A parabolic quantum dot with Dresselhaus coupling in a magnetic field

An electron in the continuum plane has H = ½π² + 2r² + (1/3)(σ_xπ_x − σ_yπ_y) − 0.25σ_z, with π = p + 1.5(−y, x) for a field B = 3, Pauli matrices σ and ħ = m = e = 1. Enclose E, the lowest level with J = L_z − σ_z/2 = −3/2.

Bounds, including intermediate ones, are rounded outwards (lower ones down, upper ones up). Relative gaps and percentages come from the printed numbers.

The Fock–Darwin frequencies are Ω = √(4 + 2.25) = 2.5 and Ω ± B/2 = 4 and 1. With n₊ and n₋ circular quanta, L_z = n₊ − n₋ and the energy is 2.5 + 4n₊ + n₋ − 0.25σ_z. The coupling raises n₊ while turning ↓ to ↑, with the squared element (1/3·4)²(n₊ + 1)/2.5 = (32/45)(n₊ + 1), and raises n₋ while turning ↑ to ↓, with (2/45)(n₋ + 1). The sector is a chain with energies aᵢ and bonds bᵢ from i to i + 1:
i | n₊, n₋, spin | aᵢ | bᵢ²
0 | 0, 1, ↑ | 3.25 | 4/45
1 | 0, 2, ↓ | 4.75 | 32/45
2 | 1, 2, ↑ | 8.25 | 2/15
3 | 1, 3, ↓ | 9.75 | 64/45
4 | 2, 3, ↑ | 13.25 | 8/45
5 | 2, 4, ↓ | 14.75 | 32/15
6 | 3, 4, ↑ | 18.25 | 2/9

Read as a gauge field, the coupling costs 1/9, and the diamagnetic inequality gives H ≥ 2 − 1/9 − 0.25 = 59/36. Completing a square on each mode instead leaves 2.5 + 0.25 − 8/45 for ↓ and 2.5 − 0.25 − 2/45 for ↑, so H ≥ 397/180.

Cutting the chain gives upper bounds. For lower bounds, Cauchy–Schwarz trades each bond b of the tail for shifts −w and −b²/w of its two sites. If the tail then stays above ε, there are at most as many levels below ε as negative pivots dᵢ = aᵢ − ε − bᵢ²/dᵢ₊₁.

Keep 3 sites, with w alternating between 0.021 and 0.15 from b₂ on. Site 3 becomes 9.75 − 0.15 − (2/15)/0.021 ≥ 3.250793, and site 4 becomes 13.25 − 0.021 − (64/45)/0.15 ≥ 3.747518. Every two sites these rise by 2.9 and 0.26. At ε = 3.187467:
  d₂ = 5.062533 − 0.021 ≈ 5.041533
  d₁ = 1.562533 − (32/45)/5.041533 ≈ 1.4214824
  d₀ = 0.062533 − (4/45)/1.4214824 ≈ 0.00000047
With no negative pivots, E ≥ 3.187467. The plain cut at ε = 3.187493 has
  d₂ = 5.062507
  d₁ = 1.562507 − (32/45)/5.062507 ≈ 1.4220408
  d₀ = 0.062507 − (4/45)/1.4220408 ≈ −0.00000097
With one negative pivot, E ≤ 3.187493.

Keep 5 sites, with w alternating between 0.016 and 0.15 from b₄ on. Site 5 becomes 14.75 − 0.15 − (8/45)/0.016 ≥ 3.48888888888, and site 6 becomes 18.25 − 0.016 − (32/15)/0.15 ≥ 4.01177777777. Every two sites these rise by 2.2 and 0.26. At ε = 3.18746772851:
  d₄ = 10.06253227149 − 0.016 ≈ 10.04653227
  d₃ = 6.56253227149 − (64/45)/10.04653227 ≈ 6.420968776
  d₂ = 5.06253227149 − (2/15)/6.420968776 ≈ 5.04176697298
  d₁ = 1.56253227149 − (32/45)/5.04176697298 ≈ 1.421488245671
  d₀ = 0.06253227149 − (4/45)/1.421488245671 ≈ 0.0000000000065
With no negative pivots, E ≥ 3.18746772851. The plain cut at ε = 3.18746772938 has
  d₄ = 10.06253227062
  d₃ = 6.56253227062 − (64/45)/10.063 ≈ 6.4212
  d₂ = 5.06253227062 − (2/15)/6.4212 ≈ 5.0417677
  d₁ = 1.56253227062 − (32/45)/5.0417677 ≈ 1.42148826514
  d₀ = 0.06253227062 − (4/45)/1.42148826514 ≈ −0.0000000000070
With one negative pivot, E ≤ 3.18746772938.

In exact arithmetic, with gaps relative to the oscillator energy 2.5:
sites | first w | lower | upper | relative gap | seconds
1 | 0.063 | 3.186 | 3.251 | 0.026 | 0.03
2 | 0.15 | 3.1870 | 3.1930 | 0.0024 | 0.04
3 | 0.021 | 3.187467 | 3.187493 | 1.0e-5 | 0.04
4 | 0.15 | 3.18746769 | 3.18746826 | 2.3e-7 | 0.04
5 | 0.016 | 3.18746772851 | 3.18746772938 | 3.5e-10 | 0.04

The eigenstate's weights on sites 0 to 4 are about 0.9567, 0.0420, 0.0012, 3.8e-6 and 5.4e-8 (uncertified). They give ⟨σ_z⟩ ≈ 0.916. Second-order perturbation theory from site 0 gives 3.25 − (4/45)/1.5 ≈ 3.19074, which is above the best upper bound by 0.13% of 2.5.

The lowest level at six values of J:
J | without the coupling | lower | upper
3/2 | 6.75 | 6.38152 | 6.38153
1/2 | 2.75 | 2.55698 | 2.55699
−1/2 | 2.25 | 2.21803 | 2.21804
−3/2 | 3.25 | 3.18746 | 3.18747
−5/2 | 4.25 | 4.15813 | 4.15814
−7/2 | 5.25 | 5.12990 | 5.12991
Of these, J = −1/2 is the lowest. Any other J has n₊ ≥ 2 or n₋ ≥ 4, so its quanta carry at least 4. Completing squares with a share 0.2 of that energy absorbs the coupling, and leaves at least 2.5 + 0.8·4 + min(0.25 − (8/45)/0.2, −0.25 − (2/45)/0.2) ≥ 5.061, so J = −1/2 is the ground state.